Which of these steps are valid? Checking proposed lower bounds for the ⁴P energy of Y³⁴⁺

In Y³⁴⁺, N = 5 electrons move around a fixed nucleus of charge Z = 39. In atomic units their nonrelativistic Hamiltonian is H = Σ h_i + Σ 1/r_ij, with h = −½∇² − Z/r and the second sum over the 10 pairs. We bound E, the lowest energy with total spin S = 3/2, orbital angular momentum L = 1 and even parity, in the continuum and not just in a basis set. H conserves those and the z components of S and L, so we fix them all. States and levels of H always mean those of this sector. Working is shown rounded, but the final bounds have been verified in interval arithmetic from the exact integrals. Bounds on E are rounded outwards, and other bounds may be too. Some working uses unrounded values, so its last digits may not match, and a number printed as zero may only be small.

Shells and pairs
The levels of h are −Z²/2n², which is −760.5 for the K shell (1s) and −190.125 for the L shell (2s and 2p). Call everything orthogonal to them external, or X. There h ≥ −Z²/18 = −84.5. The lowest occupation of the shells is K²L³, with a one-electron energy of −(11/8)Z² = −2091.375. Its only ⁴P term comes from the configuration 1s² 2s 2p². Call it Φ. Here are the hydrogenic pair states, with the mean number of pairs that Φ has in each.
pair | number | ⟨r₁₂⟩ | ⟨1/r₁₂⟩
1s² ¹S | 1 | 0.05609 | 24.38
1s2s ¹S | 1/2 | 0.1582 | 9.041
1s2s ³S | 3/2 | 0.1606 | 7.329
1s2p ¹P° | 1 | 0.1310 | 10.13
1s2p ³P° | 3 | 0.1380 | 8.803
2s² ¹S | 0 | 0.2170 | 5.865
2s2p ¹P° | 0 | 0.1725 | 7.465
2s2p ³P° | 2 | 0.2284 | 5.180
2p² ¹S | 0 | 0.1752 | 8.455
2p² ³P | 1 | 0.1851 | 6.398
2p² ¹D | 0 | 0.1811 | 7.221
The pairs 2s² ¹S and 2p² ¹S have the same symmetry. The element between them is 0.04840 for r₁₂.

The upper bound
Summed over the pairs, the repulsion is 24.38 + (1/2)·9.041 + (3/2)·7.329 + 10.13 + 3·8.803 + 2·5.180 + 6.398 = 93.2, so the hydrogenic state has the energy −1998.2. With Z − q in place of Z in its orbitals, it has −(11/8)(Z² − q²) + 2.390(Z − q). That is least at q = 0.869, and gives E ≤ −1999.2. Hydrogenic orbitals with the separate charges 38.7 for 1s, 37.7 for 2s and 36.7 for 2p, made orthogonal in order of n, give E ≤ −1999.9.

A valid lower bound to start from
Bazley's inequality says that 1/r₁₂ ≥ Π(Π r₁₂ Π)⁻¹Π for any projector Π on pair states. For each pair we may choose Π according to where the other electrons are, since that commutes with everything that acts on the pair. Take Π to project on the KK, KL or LL pair states, whichever makes the number of K electrons 2. The resulting Hamiltonian conserves the occupation of the shells. With two K electrons, each pair within the K and L shells keeps a repulsion of 1/⟨r₁₂⟩. The exception is 2s² ¹S with 2p² ¹S, whose 2 × 2 matrix has to be inverted. That gives them 4.910 and 6.083, with −1.357 between them. All other pairs keep nothing.

Φ keeps a repulsion of 17.83 + (1/2)·6.320 + (3/2)·6.228 + 7.635 + 3·7.247 + 2·4.379 + 5.403 = 73.9, which gives an energy of −2017.5. Each other occupation that occurs in the sector has a floor under its energy.
occupation | one-electron energy ≥ | lowest term | repulsion kept | floor
K²L²X | −1985.8 | 1s² 2s 2p ³P° | 49.4 | −1936.4
K²LX² | −1880.1 | 1s² 2s ²S | 30.3 | −1849.8
Of the remaining occupations that symmetry doesn't rule out, K²X³ has the lowest floor, −1756.7.
So −2017.6 ≤ E ≤ −1999.9. Here, as exercises, are some proposals for other steps that a proof might take. We set them knowing the answers, and any of them may be wrong on purpose. An operator inequality has to hold in every state, so one test function can refute it, but only an argument can confirm it.

Proposal 1
Give both ψ = 1s² ¹S and the excited pair ψ′ = 1s2s ¹S some repulsion, with 1/r₁₂ ≥ 13.8|ψ⟩⟨ψ| + 6|ψ′⟩⟨ψ′|.
Check: The mean distances are 0.05609 and 0.1582, whose inverses are 17.8 and 6.32, so each term would be valid alone. But the two states have the same symmetry, and r₁₂ has an element of size 0.0163 between them. The sum is valid exactly if the 2 × 2 matrix of r₁₂ is at most diag(1/13.8, 1/6). The diagonal margins are 0.0164 and 0.00845, and their geometric mean, 0.0118, has to be at least that element. So the step is false. The second coefficient would have to come down to 1/(0.1582 + 0.0163²/0.0164) = 5.73.

Proposal 2
Use the screened 2p orbitals of charge 36.7, with projector p, in place of the hydrogenic ones. For l = 1, bound the one-electron operator by h ≥ −189.47p − 110(1 − p).
Check: In the screened orbital itself ⟨h⟩ = −189.46, so no harm shows there. But h couples it to other orbitals. Its squared overlap with the true 2p is [4·36.7·39/75.7²]⁵ = 0.99539. In the true orbital the left side is −190.12, and the right side is −189.47·0.99539 − 110·0.00461 = −189.10. So the step is false. To find a valid coefficient, note that h + 110 has one negative level with l = 1, and that the next level of h is −84.50. So the mean of its inverse in the screened orbital is at most G = −0.99539/80.12 + 0.00461/25.50 = −0.01224. Since that is negative, h + 110 ≥ p/G. Any coefficient of p up to −110 + 1/G = −191.69 is therefore valid.

Proposal 3
Replace the repulsion by a simpler function, with 1/r₁₂ ≥ 14 − 41r₁₂.
Check: The function 1/r + 41r is least at r = 1/√41 = 0.156, where it is 12.8. That has to be at least 14, so the step is false. Summed over the pairs of Φ, the right side has the mean 10·14 − 41·1.56 = 75.9, against the 73.9 that Bazley's inequality keeps.

Proposal 4
Let the pair state ψ = 1s2p ³P° keep more, at the price of an attraction in every other pair state: 1/r₁₂ ≥ 8.59|ψ⟩⟨ψ| − κ(1 − |ψ⟩⟨ψ|), with κ = 40.
Check: This gives up 8.803 − 8.59 = 0.213 in ψ. Test it on f = [1 + c(r₁₂ − ⟨r₁₂⟩)]ψ, which keeps the electrons further apart and has ⟨ψ|f⟩ = 1. With u = ⟨r₁₂⟩⟨1/r₁₂⟩ − 1 = 0.215, its repulsion is ⟨1/r₁₂⟩ − 2cu + c²u⟨r₁₂⟩, and its weight outside ψ is c² times the variance of r₁₂, which is 0.00339. At the worst c, 1.30, we find that ψ must give up at least 0.215²/(0.215·0.138 + 40·0.00339) = 0.279. So the step is false. For a sufficient condition, the Schur complement shows that it is enough to give up 1/(1/Δ + κ/σ²), where Δ = ⟨1/r₁₂⟩ − 1/⟨r₁₂⟩ = 1.56 and σ² = 21.2 is the variance of 1/r₁₂. That comes to 0.396, so the step becomes valid with 8.40 in place of 8.59.

Proposal 5
Carry our bound over to the same term of Br³⁰⁺ by scaling, which gives −2017.6·(35/39)² = −1625.0.
Check: With lengths in units of 1/Z, H/Z² is a fixed one-electron operator plus 1/Z times the repulsion. So E/Z² can only fall as Z rises, and a lower bound on it carries over to smaller charges only. A trial state for Br³⁰⁺, with the charges 34.7 for 1s, 33.7 for 2s and 32.7 for 2p, made orthogonal in order of n, has the energy −1602.5. So the step is valid, and leaves a window of 22.4.

Proposal 6
Sharpen Bazley's inequality for the KL and LL pairs of Φ, by letting a pair that leaves its shells attract with strength κ = 10. Those pairs now lose Δ = 12.8 of their repulsion, and the parts of ψ/r₁₂ that leave their shells have a total squared norm of σ² = 237. The Schur complement cuts the loss to 1/(1/Δ + κ/σ²) = 8.30. Since −1936.4 − κ is still high enough, E ≥ −2013.1.
Check: The inequality for each pair is right. But a state pays κ once for every pair whose removal leaves the same shells as removing one of those pairs from K²L³. The lowest floor after paying is that of K²L²X, which has four such pairs, and falls to −1936.4 − 4·10 = −1976.4. That is still above the claim, so the result is valid, though its reason was incomplete.

Proposal 7
Keep part of the repulsion in all the other pair states too. With ψ = 2p² ³P, V = 1/r₁₂ and Q = 1 − |ψ⟩⟨ψ|, use V ≥ 4.51|ψ⟩⟨ψ| + 0.6QVQ.
Check: Bazley's loss Δ = 6.398 − 1/0.1851 = 0.996 is a Schur complement: it is what the coupling QVψ costs when all of QVQ is there to resist it. With only 0.4 of QVQ left, the cost is Δ/0.4 = 2.49, and it is reached by f = [1 + c(r₁₂ − ⟨r₁₂⟩)]ψ with c = 1/(0.4⟨r₁₂⟩) = 13.5. So ψ can keep up to 3.909, and the step is false.